Temple's bound by hand for the lowest Pᵉ level of charges −2, −1, +8 with masses 3, 1, 27

Particles 1, 2 and 3 have charges −2, −1, +8 and masses 3, 1, 27, and move in continuous space. With ħ = 1,
H = p₁²/6 + p₂²/2 + p₃²/54 − 16/r₁ − 8/r₂ + 2/r₁₂,
where r₁ and r₂ are measured from particle 3 and p₃ = −p₁ − p₂.
The Pᵉ sector has L = 1 and even parity. It has no s orbitals, so its continuum starts at E∞ = −86.4, the 2p energy of the pair (1, 3), whose reduced mass is 2.7. Enclose its lowest level E₁ with a single exponential, relative to the binding energy B = E∞ − E₁.

Bounds are rounded outwards (lower ones down, upper ones up). Gaps and the final percentages come from the printed numbers.

Removing the recoil. Particle 3's kinetic energy and a share of particle 1's attraction form a hydrogenic problem, with no s wave in this sector, so p₃²/54 − 1.6/r₁ ≥ −27 × 1.6²/8. That leaves an atom with a fixed centre:
H ≥ H′ = p₁²/6 + p₂²/2 − 14.4/r₁ − 8/r₂ + 2/r₁₂ − 8.64

The next level. Removing the positive term 2/r₁₂ lowers the first levels to −94.4 (2p2p), −89.9555… (2p3p) and −88.4 (2p4p). On 2p2p and 2p3p, r₁₂ has the matrix D ≈ [0.6376, −0.2182; −0.2182, 1.568], and by Cauchy–Schwarz 1/r₁₂ is at least the operator that is D⁻¹ on them and 0 elsewhere (Bazley's projection). Adding 2D⁻¹ to their energies gives [−91.1064, 0.4583; 0.4583, −88.6162], with eigenvalues −91.188 and −88.535. 2p4p and the higher states stay put, so, rounding down, E₂ ≥ −88.54. With no level in between, (H − E₁)(H + 88.54) ≥ 0, which is Temple's E₁ ≥ ⟨H⟩ − σ²/(−88.54 − ⟨H⟩) for a state with ⟨H⟩ < −88.54 and variance σ².

An uncorrelated function. Take φ = A exp(−21.6r₁ − 2.8r₂), with wⱼ = xⱼ + iyⱼ, A = w₁z₂ − z₁w₂ and θᵢ the angle at particle i:
Hφ/φ ≈ −90.4652 − 296/(135r₂) + 2/r₁₂ − 2.24 cos θ₃.
Here ⟨1/r₂⟩ = 1.4, ⟨1/r₁₂⟩ ≈ 1.3780 and ⟨cos θ₃⟩ = 0, so ⟨H⟩ ≈ −90.4652 − 3.0696 + 2.7560 = −90.7788, which rounds up to −90.778. Also ⟨1/r₁₂²⟩ ≈ 2.5015, ⟨1/r₂²⟩ = 196/75, ⟨1/(r₂r₁₂)⟩ ≈ 2.5206, ⟨cos² θ₃⟩ = 0.2 and ⟨cos θ₃/r₁₂⟩ ≈ 0.054756. The covariances of 1/r₂, 1/r₁₂ and cos θ₃ are
[0.6533, 0.5914, 0; 0.5914, 0.6026, 0.05476; 0, 0.05476, 0.2000].
Weighted by the coefficients in Hφ/φ, the diagonal gives 3.141 + 2.410 + 1.004 and the cross terms −5.677, so σ² ≈ 0.878. Subtracting 0.878/2.238 gives −91.171 ≤ E₁ ≤ −90.778.

A correlated function. Take φ = A exp(−21.6r₁ − 2.8r₂ − 0.15r₁₂):
Hφ/φ ≈ −90.4802 − 296/(135r₂) + 2.4/r₁₂ − 1.08 cos θ₁ − 0.42 cos θ₂ − 2.24 cos θ₃.
Here ⟨1/r₂⟩ ≈ 1.474, ⟨1/r₁₂⟩ ≈ 1.451, ⟨cos θ₁⟩ ≈ 0.1274, ⟨cos θ₂⟩ ≈ 0.9827 and ⟨cos θ₃⟩ ≈ 0.006824, so ⟨H⟩ ≈ −90.4802 − 3.2319 + 3.4824 − 0.1376 − 0.4127 − 0.0153 = −90.7953, which rounds up to −90.795. The covariances of 1/r₂, 1/r₁₂, cos θ₁, cos θ₂ and cos θ₃ are
[0.7220, 0.6507, 0.06025, −0.01983, −1.377e-4; 0.6507, 0.6668, −0.002415, −0.01863, 0.06025; 0.06025, −0.002415, 0.1976, −0.001725, −0.1930; −0.01983, −0.01863, −0.001725, 0.001414, −0.001836; −1.377e-4, 0.06025, −0.1930, −0.001836, 0.2001].
Weighted by the coefficients in Hφ/φ, the diagonal gives 3.471 + 3.841 + 0.230 + 0.0002 + 1.004 and the cross terms −8.137, so σ² ≈ 0.409. Subtracting 0.409/2.255 gives −90.977 ≤ E₁ ≤ −90.795.

For scale, a separate calculation with 111 Hylleraas terms gives −90.7985854 ≤ E₁ ≤ −90.7985783, whose upper end gives B ≈ 4.40. These are several choices of exp(−αr₁ − βr₂ + γr₁₂), some tuned on a coarse grid:
choice | α, β, γ | E₁ ≤ | σ² | E₁ ≥ | gap/B
hydrogenic | 21.6, 27/7, 0 | −90.366 | 5.02 | −93.12 | 0.63
tuned for ⟨H⟩ at γ = 0 | 21.6, 3, 0 | −90.7869 | 0.895 | −91.186 | 0.091
tuned for Temple at γ = 0 | 21.6, 2.8, 0 | −90.778 | 0.878 | −91.171 | 0.089
tuned for ⟨H⟩ | 21.6, 2.8, −0.15 | −90.795 | 0.409 | −90.977 | 0.041
tuned for Temple | 21.6, 2.8, −0.15 | −90.795 | 0.409 | −90.977 | 0.041
exact cusps | 21.6, 27/7, 0.75 | −90.601 | 13.886 | −97.34 | 1.5

One more term, ψ = (1 + t f) A exp(−21.6r₁ − 2.8r₂ − 0.15r₁₂), with t chosen for the lower bound:
f | t | E₁ ≤ | σ² | E₁ ≥ | gap/B
r₁₂² | −0.034 | −90.793 | 0.360 | −90.953 | 0.036
r₁r₂ cos θ₃ | 0.084 | −90.796 | 0.3246 | −90.940 | 0.033
r₂² | 0.26 | −90.723 | 0.476 | −90.942 | 0.050
The table leaves out f = r₁₂, (r₁ − r₂)², r₁r₂, r₁, r₂ and (r₁₂ − r₂), each of which removes under 3% of the lower bound's error. For f = r₁r₂ cos θ₃, in Lehmann's form, E₁ ≥ −88.54 + ‖(H + 88.54)ψ‖²/⟨ψ|H + 88.54|ψ⟩ ≈ −88.54 − (5.4947 − 1.8941t + 11.302t²)/(2.2551 + 0.029074t − 0.16184t²), which at t = 0.084 is at least −90.940.

Measured from −90.7985783, that function's upper bound is 0.059% of B higher and its lower bound 3.2% lower, against 82% without repulsion. Bazley's small matrix itself gives E₁ ≥ −91.19, which is 8.9% lower.